Freezing one spin at a time: a lower bound for a seven-site cluster with 12 bonds in the Hubbard model

The seven sites have one orbital each, and the 12 bonds are 1–2–3–4–5, 1–4, 1–5, 1–6, 2–5, 2–7, 3–5, 3–7 and 4–6. The Hamiltonian is H = −t Σ hᵢⱼ + U Σ nᵢ↑nᵢ↓, where hᵢⱼ = Σσ (c†ᵢσ cⱼσ + h.c.) hops along a bond. Here t = 1 and U = 4, so energies are in units of t.

We bound E₀, the lowest energy of this finite lattice model with six electrons, from below using only 7×7 matrices.

Bounds are rounded outwards (lower ones down, upper ones up, after a tiny safety margin that can shift even round values), unless marked “about”. Gaps and percentages come from the printed numbers.

The one-electron levels are −3.646, −1.414, 0 (twice), 1.414, 1.646 and 2, so six free electrons leave an open shell, with two in the two orbitals at 0. Minimizing the one-body part and the interaction separately gives about −10.12. From above, the best determinant found, which breaks spin symmetry with |n↑ − n↓| up to 0.72, gives −6.244 and a Lanczos vector of spin 0 over 1225 determinants gives E₀ ≤ −6.983, a correlation energy of 0.739.

Every multiplet has a state with three electrons of each spin. Write H = H↑ + H↓, where H↑ has the up spins' one-body terms and half of the interaction. The down electrons don't move in H↑ (a Falicov–Kimball model), so its minimum is found by freezing them on three sites, raising those by 2, and filling the lowest three levels. H↓ has the same minimum. There are 35 patterns, in 12 symmetry classes, and all were bounded in interval arithmetic in <0.01 s. These are the lowest eight and the highest two. A bond is cut if just one of its ends holds a frozen electron.

frozen on | equivalent patterns | bonds cut | moving electrons there | energy ≥
{5, 6, 7} | 1 | 8 | 0.40 | −3.8944
{1, 2, 3} | 4 | 8 | 0.49 | −3.7144
{2, 5, 6} | 4 | 8 | 0.45 | −3.6370
{1, 3, 6} | 4 | 8 | 0.43 | −3.5351
{1, 2, 5} | 2 | 6 | 0.49 | −3.5237
{1, 5, 6} | 4 | 6 | 0.56 | −3.4793
{1, 3, 5} | 2 | 8 | 0.55 | −3.4639
{1, 6, 7} | 4 | 6 | 0.56 | −3.3572
{2, 3, 6} | 2 | 8 | 0.59 | −3.2662
{1, 4, 6} | 2 | 4 | 0.56 | −3.1188

With {5, 6, 7} frozen, the filled levels are −3.162, −0.732 and 0, and the next is 2.000. No pattern cuts more than its eight bonds. Before rounding, the filled levels add up to the table's first energy, so E₀ ≥ 2×(−3.8944) = −7.7888. That closes 74% of the distance from −10.12 to the upper bound and leaves 109% of the correlation energy.

Nothing yet makes the frozen and the moving electrons share one density, as the two spins do at Sᶻ = 0 in any multiplet. Adding Σ wᵢ(nᵢ↑ − nᵢ↓) to H↑ and subtracting it from H↓ leaves H unchanged, and keeps the halves mirror images. A moving electron now pays wᵢ and a frozen one −wᵢ. The table gives mean densities per spin and site for the pattern above, each rounded on its own, and tuned values of w, with w₁ = 0.

equivalent sites | frozen | moving | trial state | w
1, 2, 3, 4 | 0 | 0.65 | 0.42 | 0
5 | 1 | 0.12 | 0.41 | −0.37
6, 7 | 1 | 0.14 | 0.46 | 0.12

lowest patterns now | bonds cut | filled levels' sum ≥ | Σw over the pattern | energy ≥
{1, 2, 3} | 8 | −3.7839 | 0 | −3.7839
{5, 6, 7} | 8 | −3.9107 | −0.13 | −3.7807
{1, 3, 6} | 8 | −3.6514 | 0.12 | −3.7714
{1, 6, 7} | 6 | −3.4843 | 0.24 | −3.7243
{1, 2, 6} | 6 | −3.5202 | 0.12 | −3.6402
{2, 3, 6} | 8 | −3.4453 | 0.12 | −3.5653

So E₀ ≥ 2×(−3.7839) = −7.5678, and the gap shrinks by 27%, to 79% of the correlation energy. For other U and electron numbers N the same steps give:

U | N | a lowest pattern at w = 0 | bonds cut | E₀ ≥ | with tuned w | E₀ ≤ (determinant)
−4 | 6 | {5, 6, 7} | 8 | −18.364 | −18.023 | −16.855
0.5 | 6 | {5, 6, 7} | 8 | −9.731 | −9.703 | −9.553
2 | 6 | {5, 6, 7} | 8 | −8.745 | −8.630 | −7.955
8 | 6 | {5, 6, 7} | 8 | −6.645 | −6.260 | −4.398
16 | 6 | {5, 6, 7} | 8 | −5.621 | −5.077 | −3.200
4 | 2 | {6} | 2 | −7.159 | −6.834 | −6.636
4 | 4 | {5, 6} | 6 | −8.760 | −8.643 | −7.841
4 | 8 | {1, 2, 3, 5} | 6 | −3.139 | −2.903 | −1.338
4 | 10 | {1, 2, 3, 4, 5} | 4 | 5.171 | 5.554 | 6.401
4 | 12 | {1, 2, 3, 4, 5, 6} | 2 | 15.999 | 16.287 | 16.355